Lehmann's bounds on two ¹Σ⁺ levels of BeLiH⁶⁺ (line, R = 0.6 bohr)

Two electrons move in the continuum around fixed nuclei: Li, Be and H lie on a line in that order, with spacing R, where R = 0.6. In atomic units Ĥ = h₁ + h₂ + 1/r₁₂, with h = −∇²/2 − 3/r_Li − 4/r_Be − 1/r_H. Energies omit the nuclear repulsion, 4/0.6 + 12/0.6 + 3/1.2 ≈ 29.167. The point group is C∞v, of whose rotations about the z axis only multiples of 45° are used to sort the states. In the sector ¹Σ⁺ (totally symmetric), the levels are E₀ ≤ E₁ ≤ …, with each multiplet counted once. Enclose the lowest few together.

Energy bounds are rounded outwards (lower ones and ρ down, upper ones up), and certified gaps are rounded up. The height above E₀ and its percentage come from the printed bounds.

The states of h below −1.56 are counted by the eigenvalues above 1 of its Birman–Schwinger kernel. Expanding that in 1950 Sturmians, with a bound on the rest, shows that eigenvalue number 31 is at most 0.942, so there are only 30: 10×σ + 6×π + 3×δ + φ. Gaussian orbitals |i⟩ approximate those, and 3×σ + 2×π more allow for correlation. Bounds on their residuals prove h ≥ Σ eᵢ|i⟩⟨i| − 1.56(1 − P), where P projects on all 37. These are the main ones used below, with their radius about the centre of charge, their mean inverse distance from each kind of centre (which shows where they sit) and their e:

orbital | √⟨r²⟩ | ⟨1/r_Li⟩ | ⟨1/r_Be⟩ | ⟨1/r_H⟩ | e
1σ | 0.423 | 2.14 | 3.85 | 1.45 | −14.976
2σ | 0.669 | 2.89 | 2.05 | 1.29 | −9.321
3σ | 1.13 | 0.97 | 1.50 | 1.47 | −5.640
4σ | 1.3 | 1.15 | 0.97 | 1.15 | −4.121
5σ | 1.6 | 0.98 | 0.88 | 0.68 | −3.671
6σ | 2.3 | 0.54 | 0.71 | 0.67 | −2.778

Without repulsion a configuration has its bare energy, the sum of its e. A state with an electron outside P is only known to lie above −14.976 − 1.56 = −16.536, a ceiling on every bound from these orbitals. Bazley's projection restores part of the repulsion: by Cauchy–Schwarz, 1/r₁₂ is at least the operator that is (Q r₁₂ Q)⁻¹ on a set Q of configurations and 0 elsewhere, so that replacement lowers every level.

Alone in Q, a configuration is lifted by 1/⟨r₁₂⟩, which is less than its true ⟨1/r₁₂⟩, while the others stay at their bare energies. The lowest few are:

sector | configuration | bare | ⟨r₁₂⟩ | bare + 1/⟨r₁₂⟩ | ⟨1/r₁₂⟩
¹Σ⁺ | (1σ)² | −14.976 − 14.976 = −29.952 | 0.5391 | −28.10 | 2.48
¹Σ⁺ | 1σ 2σ | −14.976 − 9.321 = −24.297 | 0.6270 | −22.70 | 2.18
¹Σ⁺ | 1σ 3σ | −14.976 − 5.640 = −20.616 | 1.090 | −19.70 | 1.33
¹Σ⁺ | 1σ 4σ | −14.976 − 4.121 = −19.097 | 1.272 | −18.31 | 0.998
¹Σ⁺ | 1σ 5σ | −14.976 − 3.671 = −18.647 | 1.548 | −18.00 | 0.875
¹Σ⁺ | (2σ)² | −9.321 − 9.321 = −18.642 | 0.7958 | −17.39 | 1.80
¹Σ⁺ | 1σ 6σ | −14.976 − 2.778 = −17.754 | 2.162 | −17.29 | 0.652

That projection supplies a ρ ≤ Eₙ. Take the lowest n Ritz functions ψ of K correlated Gaussians, with upper bounds λ and residuals r = (Ĥ − λ)ψ. If their matrix of (Ĥ − x)(Ĥ − ρ) has k negative eigenvalues, then at least k levels lie between x and ρ, so Eₙ₋ₖ > x. That is Lehmann's bound. Even with half its kinetic energy, h is certified to stay above −24. So with T the electrons' kinetic energy and any s > 0, Ĥ + c ≥ (T + s)/2 for c = 48 + s/2. Dividing the product by Ĥ + c gives a weighted bound, in which (ρ + c)μ takes the place of ‖r‖² when x is near λ, for a certified μ ≥ 2⟨r|(T + s)⁻¹|r⟩. For comparison, "one by one" estimates the gap from applying that to single functions from the top down, each taking as its ρ the better of the result for the level above and Bazley's bound on it.

¹Σ⁺ has 13·14/2 (σ⊗σ) + 8·9/2 (π⊗π) + 3·4/2 (δ⊗δ) + 1·2/2 (φ⊗φ) = 134 configurations. With Q made from the lowest orbitals:

orbitals | size of Q | E₀ ≥ | E₁ ≥ | E₂ ≥
1 | 1 | −28.098 | −24.297 | −20.616
2 | 3 | −28.042 | −22.669 | −20.616
4 | 4 | −28.027 | −22.668 | −20.616
5 | 7 | −27.964 | −22.666 | −19.630
7 | 16 | −27.955 | −22.601 | −19.622
13 | 22 | −27.949 | −22.596 | −19.620
18 | 47 | −27.934 | −22.587 | −19.579
30 | 83 | −27.923 | −22.573 | −19.566
33 | 101 | −27.916 | −22.524 | −19.559
37 | 134 | −27.761 | −22.392 | −19.451

Take n = 2, ρ = −19.451, s = 10 and c = 53. In brackets is each Ritz value's gap to its weighted lower bound, with both rounded outwards:

K | λ₀ | λ₁ | seconds
8 | −27.410 (1.538) | −21.949 (5.468) | 0.3
16 | −27.545 (0.438) | −22.168 (1.599) | 0.6
32 | −27.578 (0.112) | −22.217 (0.443) | 1.2
64 | −27.587 (0.015) | −22.231 (0.067) | 3.0
128 | −27.5890 (0.0016) | −22.2335 (0.0065) | 9.7
256 | −27.58919 (0.00015) | −22.23372 (0.00073) | 39

At K = 256, the certified gaps compare with the estimates from the matrix's diagonal alone:

level | ‖r‖²/(ρ − λ) | unweighted gap | μ(ρ + c)/(ρ − λ) | weighted gap | one by one
E₀ | 2.31/8.13819 ≈ 0.28 | 0.29 | 3.37×10⁻⁵·33.549/8.13819 ≈ 0.00014 | 0.00015 | 0.00019
E₁ | 2.12/2.78272 ≈ 0.76 | 0.77 | 6.01×10⁻⁵·33.549/2.78272 ≈ 0.00072 | 0.00073 | 0.00072

level | leading configurations (uncertified) | best enclosure | height above E₀
E₀ | (1σ)² 98% | [−27.58934, −27.58919] | —
E₁ | 1σ 2σ 98% | [−22.23445, −22.23372] | [5.35474, 5.35562] (±0.0082%)